Effective mass along ∇z from the ground state's density, in an orthorhombic lattice with space group Pnma

In the infinite continuum, H = −∇² + (∇²√ρ)/√ρ has ground state √ρ, where

ρ = 1 + 0.4 C₁ + 0.5 C₂ + 0.25 C₃
C₁ = cos x cos z
C₂ = sin y sin z
C₃ = sin x sin 2z

The coordinates are the phases of the reciprocal basis vectors, in which ∇² = ∂x² + 1.5∂y² + 0.5∂z². For small k along ∇z the lowest band is φ|k|². Bound φ = m/m*, which is also a mean-field condensate's superfluid fraction at this density.

Bounds are rounded outwards (lower ones down, upper ones up). Percentages come from the printed numbers.

For periodic u, the state √ρ exp(iκ(z + u)) has energy κ²J, where J = ⟨ρ|∇(z + u)|²⟩ is a mean over the cell. The best u is exact to order κ², so φ = min J/0.5. Subdividing the cell proves 0.26 ≤ ρ ≤ 1.74, so φ ≥ 0.26. By Cauchy–Schwarz, any conserved current also gives a lower bound. A uniform one gives φ ≥ 1/⟨1/ρ⟩ ≥ 0.86, and straight streamlines (Leggett) the mean of each line's harmonic mean, φ ≥ 0.86. At fixed z, ρ averages to 1, so no u(z) improves on φ ≤ 1.

Any u has a residual r = ∇·ρ∇(z + u), and correcting it would lower J by exactly ⟨r (−∇·ρ∇)⁻¹ r⟩. Replacing ρ there by its extremes puts the minimum between J − R/0.26 and J − R/1.74, where R = ⟨r (−∇²)⁻¹ r⟩. These 14 waves are needed, with −∇²f = tf:

wave | t | mean square
f₁ = cos x sin z | 1.5 | 1/4
f₂ = sin y cos z | 2 | 1/4
f₃ = sin x cos 2z | 3 | 1/4
f₄ = sin 2z | 2 | 1/2
f₅ = cos x sin y | 2.5 | 1/4
f₆ = sin x sin y sin z | 3 | 1/8
f₇ = sin 2x cos z | 4.5 | 1/4
f₈ = cos x sin y cos 2z | 4.5 | 1/8
f₉ = cos 2x sin 2z | 6 | 1/4
f₁₀ = sin x sin y sin 3z | 7 | 1/8
f₁₁ = cos 2y sin 2z | 8 | 1/4
f₁₂ = sin 4z | 8 | 1/2
f₁₃ = sin 2x cos 3z | 8.5 | 1/4
f₁₄ = cos 2x sin 4z | 12 | 1/4

∇z·∇C₁ = −0.5 f₁, ∇z·∇C₂ = 0.5 f₂ and ∇z·∇C₃ = f₃. So u = 0 has r = −0.2 f₁ + 0.25 f₂ + 0.25 f₃ and R = 0.2²×(1/4)/1.5 + 0.25²×(1/4)/2 + 0.25²×(1/4)/3 ≈ 0.01969, giving 0.848 ≤ φ ≤ 0.978, which gains nothing from below. Next vary u in f₁, f₂ and f₃.

−∇·(C₁∇f₁) = (1/4) f₄ + (3/4) f₉
−∇·(C₂∇f₁) = (1/2) f₅ − f₈
−∇·(C₃∇f₁) = (3/8) f₇ − (7/8) f₁₃
−∇·(C₁∇f₂) = (3/4) f₅ + (5/4) f₈
−∇·(C₂∇f₂) = (1/4) f₄ − f₁₁
−∇·(C₃∇f₂) = (1/2) f₆ + (3/2) f₁₀
−∇·(C₁∇f₃) = (3/4) f₇ + (5/4) f₁₃
−∇·(C₂∇f₃) = −f₆ + 2 f₁₀
−∇·(C₃∇f₃) = f₁₂ − (3/2) f₁₄

With coefficients c₁, c₂ and c₃, J = 0.5 + 0.1 c₁ − 0.125 c₂ − 0.125 c₃ + 0.375 c₁² + 0.5 c₂² + 0.75 c₃². Near its minimum, u = −0.13 f₁ + 0.12 f₂ + 0.08 f₃ has J ≈ 0.48034 and
r = −0.005 f₁ + 0.01 f₂ + 0.01 f₃ − 0.002 f₄ − 0.0035 f₅ + 0.025 f₆ − 0.0118125 f₇ − 0.125 f₈ + 0.039 f₉ − 0.125 f₁₀ + 0.06 f₁₁ − 0.02 f₁₂ − 0.0684375 f₁₃ + 0.03 f₁₄.
Then R ≈ 0.00113 (its largest parts being 38% from f₈, 25% from f₁₀ and 12% from f₁₃), so 0.9519 ≤ φ ≤ 0.9594. The best u has the symmetry of ∇z·∇ρ, and all such waves up to a cutoff give:

symmetrized waves in u | J/0.5 ≤ | φ ≥ | φ ≤ | width/(1 − φ) | time
7 with t ≤ 3 | 0.9606 | 0.9516 | 0.9593 | 18% | 0.9 ms
17 with t ≤ 7.5 | 0.9588 | 0.9557 | 0.9583 | 6.2% | 0.8 ms
40 with t ≤ 14 | 0.95787 | 0.95761 | 0.95783 | 0.52% | 1 ms
88 with t ≤ 25 | 0.957795 | 0.957768 | 0.957791 | 0.054% | 2 ms
194 with t ≤ 42 | 0.9577860 | 0.9577847 | 0.9577858 | 0.0026% | 3 ms

So 1.0440747 ≤ m*/m ≤ 1.0440760. Second order in ρ − 1 gives 1 − 0.01969/0.5, which is provably too high, by about 6.7% of 1 − φ. Along ∇x, φ lies in [0.9658, 0.9659], so that direction is lighter. Along ∇y, φ lies in [0.9498, 0.9499], so that direction is heavier.

Changing the modulation gives:

ρ | second order | certified φ
1 + 0.2 C₁ + 0.25 C₂ + 0.125 C₃ | 0.9902 | [0.9900, 0.9901]
1 + 0.5 C₂ + 0.25 C₃ | 0.9740 | [0.9726, 0.9727]
1 + 0.4 C₁ + 0.25 C₃ | 0.9763 | [0.9755, 0.9756]
1 + 0.4 C₁ + 0.5 C₂ | 0.9710 | [0.9695, 0.9696]